Lower bounds from smaller clusters, for t K⁺ d̄ d̄

Four point charges move in continuous three-dimensional space, with H = Σ pᵢ²/2mᵢ + Σᵢ<ⱼ qᵢqⱼ/rᵢⱼ and ħ = 1. Particles 1 to 4 are t, d̄, d̄, K⁺, with charges +1, −1, −1, +1 and masses 26.58, 17.75, 17.75, 4.672 in muon masses, so that energies are in muonic hartree. Only Coulomb forces act, and nothing decays. E is the bottom of the spectrum, at zero total momentum, with identical particles symmetric in space. Labels such as 12 name groups of particles. Bound E by splitting H.

Bounds are rounded outwards (lower ones down, upper ones up), with the hydrogen molecules' inverse masses and each ν in the sums over pairs rounded down. Gaps, and percentages of them, come from the printed numbers.

If H is split into pieces, E is at least the sum of their ground energies. An attraction −g/r with kinetic energy νk²/2, where the momentum k is conjugate to the separation, has the ground energy −g²/(2ν). An isolated pair has ν = 1/mᵢ + 1/mⱼ:
attracting pairs | g | ν | energy alone
12, 13 | 1 | 1/26.58 + 1/17.75 | −5.321
24, 34 | 1 | 1/17.75 + 1/4.672 | −1.849

Drop the repulsions (14, 23) and divide each particle's kinetic energy equally among its attractions. Rounded down, the pairs get ν₁₂ = ν₁₃ = 0.04698; ν₂₄ = ν₃₄ = 0.1351, so E ≥ −½[2 × 1/0.04698 + 2 × 1/0.1351] ≥ −28.688. Better, particle 1 gives 0.5 to 12 and 0.5 to 13; 2 gives all to 12; 3 gives all to 13; 4 gives 0.5 to 24 and 0.5 to 34. Then ν₁₂ = ν₁₃ = 0.07514; ν₂₄ = ν₃₄ = 0.1070, and E ≥ −½[2 × 1/0.07514 + 2 × 1/0.1070] ≥ −22.655.

At zero total momentum p₁ can be eliminated, and any combination Σcₙpₙ with cⱼ − cᵢ = 1 (and c₁ = 0) is conjugate to the separation of i and j. A semidefinite program picks
k₁₂ = p₂ + 0.244p₃ + 0.471p₄, ν₁₂ = 0.0841
k₁₃ = 0.244p₂ + p₃ + 0.471p₄, ν₁₃ = 0.0841
k₂₄ = −0.162p₂ + 0.07p₃ + 0.838p₄, ν₂₄ = 0.1523
k₃₄ = 0.07p₂ − 0.162p₃ + 0.838p₄, ν₃₄ = 0.1523
To three decimals, Σνk² is 0.094p₂² + 0.094p₃² + 0.251p₄² + 0.075p₂·p₃ + 0.075p₂·p₄ + 0.075p₃·p₄, and twice the kinetic energy is 0.094p₂² + 0.094p₃² + 0.252p₄² + 0.075p₂·p₃ + 0.075p₂·p₄ + 0.075p₃·p₄. Unrounded, the latter minus the former is positive semidefinite. So E ≥ −½[2 × 1/0.0841 + 2 × 1/0.1523] ≥ −18.457.

A triple can also keep part of a repulsion. Each takes a positive part of the kinetic form, which fixes its three ν (rounded here, with their shares of the isolated values; the rest of each is spent in triples that lack that pair). Its energy is at least inf (hφ)/φ for its Hamiltonian h and any φ > 0 (Barta). Here log φ is a polynomial of 255 terms in compactified distances, and Bernstein expansions verify the infimum. With optimized shares:
123: potential −0.68/r₁₂ − 0.68/r₁₃ + 0.75/r₂₃, with ν₁₂ = 0.05900 (63%), ν₁₃ = 0.05900 (63%), ν₂₃ = 0.03157 (28%). Its pair 12 alone would have −3.919, and the triple is above −3.9647.
124 (and likewise 134): potential −0.32/r₁₂ − 0.59/r₂₄ + 0.5/r₁₄, with ν₁₂ = 0.03441 (37%), ν₂₄ = 0.10548 (39%), ν₁₄ = 0.03129 (12%). Its pair 24 alone would have −1.650, and the triple is above −1.6615.
234: potential −0.41/r₂₄ − 0.41/r₃₄ + 0.25/r₂₃, with ν₂₄ = 0.1328 (49%), ν₃₄ = 0.1328 (49%), ν₂₃ = 0.0003 (0.27%). Its pair 24 alone would have −0.6329, and the triple is above −1.0636.
So E ≥ −3.9647 − 2 × 1.6615 − 1.0636 ≥ −8.352.

Alternatively, keep all six forces. At each distance R of its nuclei, a hydrogen molecule's electrons lie above the clamped curve W(R), which includes 1/R and is bounded below separately. Let −ε(s) be the resulting lower bound on the nuclear motion sk²/2 + W, so that ε(0) = 1.1746. Let 2 and 3 play the molecule's electrons, with an inverse mass of at least a = 0.05633, and keep only the relative motion of 1 and 4, whose inverse masses, rounded down, add up to ν = 0.25162. Scaling gives s = ν/a ≥ 4.4, and E ≥ −ε/a = −1.0118/0.05633 ≥ −17.963. Better, give a share θ of the whole potential to this molecule, with a = 0.05557, and the rest to a second, of opposite charges, in which 1 and 4 play the electrons, with inverse mass b = 0.03762. What is left lets the nuclei vibrate with s = (0.25162 − 2b)/a ≥ 3.1 and (0.11266 − 2a)/b ≥ 0.04. So E ≥ −1.0118θ²/a − 1.1181(1 − θ)²/b, whose maximum, near θ = 0.620, is at least −11.291. The value ε = 1.0118 isn't set by the well, but is all that is proved about W beyond R = 170.

From above, 200 correlated Gaussians give E ≤ −7.433, in ball arithmetic. Relative to that energy:
pieces | E ≥ | gap | seconds
pairs, equal shares | −28.688 | 286% | –
pairs, tuned shares | −22.655 | 205% | –
pairs, mixed momenta | −18.457 | 148% | 0.03
triples | −8.352 | 12% | 86
one hydrogen molecule | −17.963 | 142% | –
two hydrogen molecules | −11.291 | 52% | –
Thus −8.352 ≤ E ≤ −7.433, from the row for triples. Triples close 92% of the gap that pairs leave.

The rest is uncertified. The triples' own trial energies add up to −8.276, so up to about 8.3% of their gap comes from bounding them, and the rest from the splitting. With the repulsions dropped, the best triples would give about −18.0. In the Gaussian state the repulsion is 2.64 (14) and 3.49 (23), or 56% of the pairs' gap of 11.024. Each triple's mean in that state exceeds its bound. The last column is the loss, relative to |E|, of the best splitting without that triple and its copies.
triple | mean | excess, over all copies | loss without it
123 | −3.8246 | 0.1401 | 47%
124 (×2) | −1.4046 | 0.5138 | 43%
234 | −0.8001 | 0.2635 | 10%

The relaxations' optimal ⟨1/r⟩, beside the Gaussian state's:
pairs | coupling | pairs' optimum | triples' optimum | Gaussians
12, 13 | −1 | 11.9 | 7.1 | 7.34
14 | +1 | dropped | 1.8 | 2.64
23 | +1 | dropped | 2.4 | 3.49
24, 34 | −1 | 6.57 | 3.3 | 3.17